The one-dimensional soft-Coulomb model of H₄

Four electrons on a continuous line repel by w(r) = 1/√(r² + 1), in atomic units. Fixed nuclei of charges 1, 1, 1 and 1 at x = −3.75, −1.75, 1.25 and 3.75 attract each with v(x) = −1/√((x + 3.75)² + 1) − 1/√((x + 1.75)² + 1) − 1/√((x − 1.25)² + 1) − 1/√((x − 3.75)² + 1). E is the lowest singlet, and E′ the lowest triplet. Nuclear repulsion is not included.

Bounds, including those on v, orbital energies and Onsager's cost, are rounded outwards (lower ones down, upper ones up). Gaps and the percentage recovered come from the printed numbers.

Cutting the line at ±15 with Neumann conditions can only lower E, and v ≥ −0.279 outside. With one, two, three or four electrons out there, their repulsion dropped and the rest bounded as below, the energy is at least −3.968 − 0.279 = −4.247, −3.089 − 2 × 0.279 = −3.647, −1.737 − 3 × 0.279 = −2.574 or −4 × 0.279 = −1.116. So a lower bound for |x| < 15 holds on the whole line, up to −4.247.

At the nuclei, v(−3.75) = −1 − 1/√5 − 1/√26 − 1/√57.25 = −1.775, v(−1.75) = −1/√5 − 1 − 1/√10 − 1/√31.25 = −1.942, v(1.25) = −1/√26 − 1/√10 − 1 − 1/√7.25 = −1.884 and v(3.75) = −1/√57.25 − 1/√31.25 − 1/√7.25 − 1 = −1.682. Inside the cuts, orbitals 1 to 6 have energies of at least −1.737, −1.593, −1.337, −1.128, −0.826, −0.635. Dropping w gives E ≥ −2 × 1.737 − 2 × 1.593 = −6.660.

Onsager: w is positive definite, so the four electrons with countercharges 0.9, 0.9, 0.9 and 0.9 at −3.75, −1.75, 1.25 and 3.75 have energy ≥ 0, self-terms included. In place of their repulsion, v becomes −0.1/√((x + 3.75)² + 1) − 0.1/√((x + 1.75)² + 1) − 0.1/√((x − 1.25)² + 1) − 0.1/√((x − 3.75)² + 1), at a cost of ½(4 + 0.9² + 0.9² + 0.9² + 0.9²)w(0) + 0.81w(2) + 0.81w(2.5) + 0.81w(3) + 0.81w(5) + 0.81w(5.5) + 0.81w(7.5) ≤ 4.951. The new levels inside the cuts give E ≥ −2 × 0.152 − 2 × 0.089 − 4.951 = −5.433, recovering 57% of w's effect (about 2.17).

A preliminary trial state gives E ≤ −4.48. Bazley's inequality w ≥ P[P(w + c)⁻¹P]⁻¹P − c holds for any projection P and shift c > 0. If P keeps the orbital products with energy under the cutoff −4.48 + 6c, all others stay at or above −4.48, and a finite matrix gives the bound. Projected singly, the pairs in the orbitals (1,1,2,2), even or odd under exchange, would trade means for harmonic means:
pair | number | ⟨w⟩ | 1/⟨1/(w + 0.05)⟩ − 0.05
(1,1) even | 1 | 0.558 | 0.442
(1,2) odd | 3 | 0.430 − 0.147 ≈ 0.283 | 0.249
(1,2) even | 1 | 0.430 + 0.147 ≈ 0.577 | 0.451
(2,2) even | 1 | 0.482 | 0.334
First order is about −6.660 + 0.558 + 3 × 0.283 + 0.577 + 0.482 ≈ −4.194. The cutoff −4.18 keeps 295 singlets and gives −4.501. The best trial state's main configurations in the first eight orbitals have these uncertified weights.
orbitals | energy | in that matrix's lowest state | in the best trial state
(1,1,2,2) | −2 × 1.737 − 2 × 1.593 = −6.660 | 0.5639 | 0.5571
(1,1,2,4) | −2 × 1.737 − 1.593 − 1.128 = −6.195 | 0.1336 | 0.1346
(1,2,2,3) | −1.737 − 2 × 1.593 − 1.337 = −6.260 | 0.1361 | 0.1338
(1,1,2,3) | −2 × 1.737 − 1.593 − 1.337 = −6.404 | 0.0536 | 0.0535
(1,2,2,5) | −1.737 − 2 × 1.593 − 0.826 = −5.749 | 0.0208 | 0.0215
(1,1,2,6) | −2 × 1.737 − 1.593 − 0.635 = −5.702 | 0.0160 | 0.0168
(1,2,3,4) | −1.737 − 1.593 − 1.337 − 1.128 = −5.795 | 0.0158 | 0.0160
all others | – | 0.0602 | 0.0667

Rayleigh–Ritz with walls at ±15 gives upper bounds, and gaps are relative to w's effect, 2.17.
c | cutoff | Neumann states | lower | upper | gap | time
0.05 | −4.18 | 295 | −4.5010 | −4.4927 | 0.38% | 0.12 s
0.2 | −3.28 | 1027 | −4.4971 | −4.4942 | 0.13% | 0.59 s
At the fixed cutoff −4.18, c = 0.0025 gives −4.5021, c = 0.025 gives −4.5016, c = 0.05 gives −4.5010 and c = 0.055 gives only the omitted states' −4.18 − 6 × 0.055 = −4.51. Altogether −4.4971 ≤ E ≤ −4.4942.

The same method encloses the other state.
state | bound without w (inside the cuts) | main orbitals and weight | lower | upper | minus E
lowest triplet | −6.404 | (1,1,2,3), 56% | −4.3751 | −4.3721 | [0.1191, 0.1250]

Moving the four nuclei gives:
spacings | nuclear repulsion | that plus E | E′ − E
1, 2, 1.5 | 2.5169 | [−2.8240, −2.8187] | [0.2330, 0.2478]
1.5, 2.5, 2 | 1.9972 | [−2.8854, −2.8800] | [0.1760, 0.1893]
2, 3, 2.5 | 1.641997 | [−2.8552, −2.8522] | [0.1191, 0.1250]
2.5, 3.5, 3 | 1.3892 | [−2.8006, −2.7969] | [0.0678, 0.0784]
3.5, 4.5, 4 | 1.0581 | [−2.7137, −2.7118] | [0.0183, 0.0228]
So along this path the total has a local minimum between (1, 2, 1.5) and (2, 3, 2.5).